Three different atoms in a one-dimensional trap

Atoms A, B and C of masses 1, 1 and 3 move on a continuous line, each in a harmonic trap with ħ = ω = 1. Pairs repel by gδ(x − x′), with g(AB) = 2, g(AC) = 1 and g(BC) = 2. E is the second level of even parity of the internal motion, without the centre of mass's ½.

Bounds are rounded outwards (lower ones down, upper ones up). Gaps come from the printed numbers.

In mass-scaled coordinates this is a plane oscillator, where a pair of reduced mass μ makes a δ line of strength γ = g√μ: 2√(1/2) = 1.4142 for AB, 1√(3/4) = 0.86603 for AC and 2√(3/4) = 1.7321 for BC. Each ordering fills a wedge of angle φ, with cos²φ = (1/2) × (3/4)/1² = 3/8 (52.24°) for BAC, cos²φ = (1/2) × (3/4)/1² = 3/8 (52.24°) for ABC and cos²φ = (3/4) × (3/4)/3² = 1/16 (75.52°) for ACB. Free levels are 1, 3, 3, 3, 5, 5, 5, 5, …, and hard cores on all three pairs give 1 + 180°/52.24° in BAC, so 3 ≤ E ≤ 4.446.

In the free states with (2, 0), (1, 1) and (0, 2) quanta along and across AB, √π V = 1.4142 × [[1, 0, 0], [0, 0, 0], [0, 0, 1/2]] + 0.86603 × [[43/128, 0.0428, 45/128], [0.0428, 45/64, 0.2995], [45/128, 0.2995, 59/128]] + 1.7321 × [[43/128, −0.0428, 45/128], [−0.0428, 45/64, −0.2995], [45/128, −0.2995, 59/128]] ≈ [[2.287, −0.037, 0.913], [−0.037, 1.827, −0.259], [0.913, −0.259, 1.905]], with eigenvalues 1.117, 1.842 and 3.059, so first order estimates 3 + 1.117/√π = 3.630.

Weinstein weakens each line by letting it act on only n Hermite modes. With G their free resolvent, each negative eigenvalue of 1/γ + G(ε) is a level lifted above ε. Take ε = 3.12 and the mode exp(−x²/2), which leaves 2.62 for the motion across. On one line G = Γ(−1.06)/2Γ(−0.56) = −2.2708. Between lines √π G = Σⱼ C(2j, j) 4⁻ʲ cos²ʲφ/(2j + 1 − ε):
AB and AC: −1/2.12 − (3/16)/0.12 + (27/512)/1.88 + (135/8192)/3.88 + 0.00541/5.88 + …, so the whole series gives G = −1.1288
AB and BC: −1/2.12 − (3/16)/0.12 + (27/512)/1.88 + (135/8192)/3.88 + 0.00541/5.88 + …, so G = −1.1288
AC and BC: −1/2.12 − (1/32)/0.12 + (3/2048)/1.88 + 7.63×10⁻⁵/3.88 + 4.17×10⁻⁶/5.88 + …, so G = −0.4126.
On AB, AC and BC, 1/γ + G = [[0.7071 − 2.2708, −1.1288, −1.1288], [−1.1288, 1.1547 − 2.2708, −0.4126], [−1.1288, −0.4126, 0.5774 − 2.2708]], with eigenvalues −3.31, −1.01 and −0.048. Of four free levels under 3.12, one can stay, so E ≥ 3.12. At 3.17, [[−0.862, −0.863, −0.863], [−0.863, −0.414, −0.363], [−0.863, −0.363, −0.992]] lifts two of four, too few.

Rayleigh–Ritz with polynomials in each wedge's polar coordinates gives upper bounds. Gaps are relative to the shift from 3, about 0.426.
n | trial functions | lower | upper | gap | time
1 | 7 | 3.12 | 4.22 | 258% | 0.12 s
2 | 19 | 3.425 | 3.446 | 4.9% | 0.13 s
4 | 61 | 3.42586 | 3.42606 | 0.047% | 0.16 s
8 | 127 | 3.425991 | 3.426042 | 0.012% | 0.22 s
16 | 271 | 3.426025 | 3.426042 | 0.0040% | 0.43 s
32 | 433 | 3.4260363 | 3.4260417 | 0.0013% | 0.97 s
So 3.4260363 ≤ E ≤ 3.4260417. Eight modes give 3.054 without AB (whose trial ⟨V⟩ is 0.285), 3.420 without AC (whose trial ⟨V⟩ is 0.003) and 3.284 without BC (whose trial ⟨V⟩ is 0.003).

The same methods enclose the other low levels of this symmetry.
level | free | bounds (lower at n = 8) | all cores hard
lowest | 1 | [2.2851, 2.2864] | 1 + 180°/75.52° ≈ 3.383 in ACB
third | 3 | [3.684654, 3.684668] | 1 + 180°/52.24° ≈ 4.446 in ABC
fourth | 3 | [4.1348, 4.1378] | 3 + 180°/75.52° ≈ 5.383 in ACB
fifth | 5 | [5.158868, 5.158870] | 1 + 360°/75.52° ≈ 5.767 in ACB
sixth | 5 | [5.37653, 5.37665] | 3 + 180°/52.24° ≈ 6.446 in BAC

Scaling all couplings:
g(AB), g(AC), g(BC) | lower at n = 16 | upper
0.2, 0.1, 0.2 | 3.0602236 | 3.0602237
1, 0.5, 1 | 3.2542661 | 3.2542704
4, 2, 4 | 3.655965 | 3.655999
20, 10, 20 | 4.1976742 | 4.1976781